How much charge puts NBe¹⁰⁺'s 1sσ level at −50?

An electron in ℝ³ has H = −½Δ − λ(7/r_A + 4/r_B) in atomic units, with A and B fixed 0.4 apart. 1sσ is the lowest level with axial angular momentum 0. We enclose the coupling λ at which its energy is −50.

Bounds are rounded outwards (lower ones down, upper ones up), and the denominator ⟨P·WP⟩ is rounded down. Gaps come from the printed bounds.

Put ξ = (r_A+r_B)/0.4, η = (r_B−r_A)/0.4 and ψ = e^(−2ξ)P(ξ,η). Times 2r_Ar_B, the equation becomes LP = λWP, with W = 4.4ξ + 1.2η ≥ 3.2 and
LP = −(ξ²−1)(P_ξξ − 4P_ξ) − 2ξ(P_ξ − 2P) − (1−η²)(P_ηη − 4P) + 2ηP_η.
L is symmetric for the weight e^(−4ξ), under which ξ and η are independent, with ⟨ξ⟩ = 5/4, ⟨ξ²⟩ = 13/8, ⟨ξ³⟩ = 71/32, ⟨ξ⁴⟩ = 103/32, ⟨η²⟩ = 1/3, ⟨η⁴⟩ = 1/5, ⟨η⁶⟩ = 1/7, ⟨η⁸⟩ = 1/9, ⟨η¹⁰⟩ = 1/11 and ⟨η¹²⟩ = 1/13.

λ is the lowest eigenvalue of this problem, and Temple's bound needs a floor ρ under the second. The values of 1/λ are the eigenvalues of the attraction relative to −½Δ + 50. For one charge Z they are (1/10)Z times 1 (once), 1/2, 1/3, …, from hydrogen's levels at m = 0. By Weyl's inequality, the sum's second is at most A's second plus B's first. So 1/λ₂ ≤ (7/10)(1/2) + (2/5)(1), and ρ = 4/3 will do. Adding the two top ones already gives λ ≥ 10/11.

L acts as
L(1) = 4 + 4ξ − 4η²,
L(η) = 6η + 4ξη − 4η³,
L(η²) = −2 + 10η² + 4ξη² − 4η⁴,
L(η³) = −6η + 16η³ + 4ξη³ − 4η⁵,
L(ξη⁴) = −12ξη² − 4η⁴ + 22ξη⁴ + 8ξ²η⁴ − 4ξη⁶,
so P = 3 + 3η + 3η² + 2η³ + ξη⁴ has LP = 6 + 12ξ + 6η + 12ξη + 18η² + 20η³ + 8ξη³ − 16η⁴ + 22ξη⁴ − 8η⁵ + 8ξ²η⁴ − 4ξη⁶ and WP = 13.2ξ + 3.6η + 13.2ξη + 3.6η² + 13.2ξη² + 3.6η³ + 8.8ξη³ + 2.4η⁴ + 4.4ξ²η⁴ + 1.2ξη⁵.
Then ⟨P·LP⟩/⟨P·WP⟩ ≈ 196.701/159.445, the mean, is between 1.2336 and 1.2337, so λ ≤ 1.2337. The residual f = LP − 1.23WP is
6 − 4.236ξ + 1.572η − 4.236ξη + 13.572η² − 16.236ξη² + 15.572η³ − 2.824ξη³ − 18.952η⁴ + 22ξη⁴ − 8η⁵ + 2.588ξ²η⁴ − 1.476ξη⁵ − 4ξη⁶.
Averaged over η, f² is about 67.859 − 115.99ξ + 55.629ξ² − 5.6202ξ³ + 0.74419ξ⁴, and its exact coefficients give ⟨f²⟩ ≤ 3.21. The variance is at most ⟨f²/W⟩/⟨P·WP⟩, and W ≥ 3.2 puts that under 3.21/(3.2×159.445) ≤ 0.00630. Temple's bound, mean − variance/(ρ − mean), is λ ≥ 1.2336 − 0.00630/(4/3 − 1.2337) ≥ 1.170.

Goerisch's device recovers what W ≥ 3.2 wastes: for any polynomial w, ⟨f²/W⟩ ≤ 2⟨fw⟩ − ⟨Ww²⟩ + ⟨(f−Ww)²⟩/3.2. From 1.01 at w = 0, the best w of degrees (0,1) in ξ and η gives 0.941 (λ ≥ 1.1743), (1,2) gives 0.598 (λ ≥ 1.1959), (1,4) gives 0.529 (λ ≥ 1.2003), (2,6) gives 0.474 (λ ≥ 1.2037) and (4,8) gives 0.471 (λ ≥ 1.2039).

At w = 0, dropping any term but the 3 from 3 + 3η + 3η² + 2η³ + ξη⁴ leaves only λ ≤ 1.30 without 3η, [0.27, 1.27] without 3η², [0.86, 1.25] without 2η³ and [1.08, 1.24] without ξη⁴.

Lehmann's method maximizes Temple's bound over all P of given degrees in ξ and η, still with ρ = 4/3. The small w has the same degrees as P, and the large w, which the gap refers to, one more in ξ and two more in η. Each row raises whichever degree turns out to help more.
degrees | λ ≥ (small w) | λ ≥ (large w) | λ ≤ | gap/λ | time
(0,0) | none | none | 1.394 | – | 1 ms
(0,1) | none | none | 1.295 | – | 2 ms
(0,2) | 0.934 | 1.058 | 1.241 | 15% | 3 ms
(0,3) | 1.136 | 1.181 | 1.235 | 4.4% | 4 ms
(1,3) | 1.196 | 1.209 | 1.233 | 1.9% | 10 ms
(1,4) | 1.2280 | 1.2295 | 1.2314 | 0.15% | 20 ms
(1,5) | 1.23026 | 1.23083 | 1.23138 | 0.045% | 20 ms
(2,5) | 1.231191 | 1.231260 | 1.231356 | 0.0078% | 50 ms
(2,6) | 1.231304 | 1.231330 | 1.231355 | 0.0020% | 70 ms

By scaling, charges 7 and 4 at the distance 0.4λ have the energy (−50)/λ². By the virial theorem, distance times energy falls as they part, so NBe¹⁰⁺ at 0.4 has 1sσ above (−50)/1.23133 ≥ −40.61.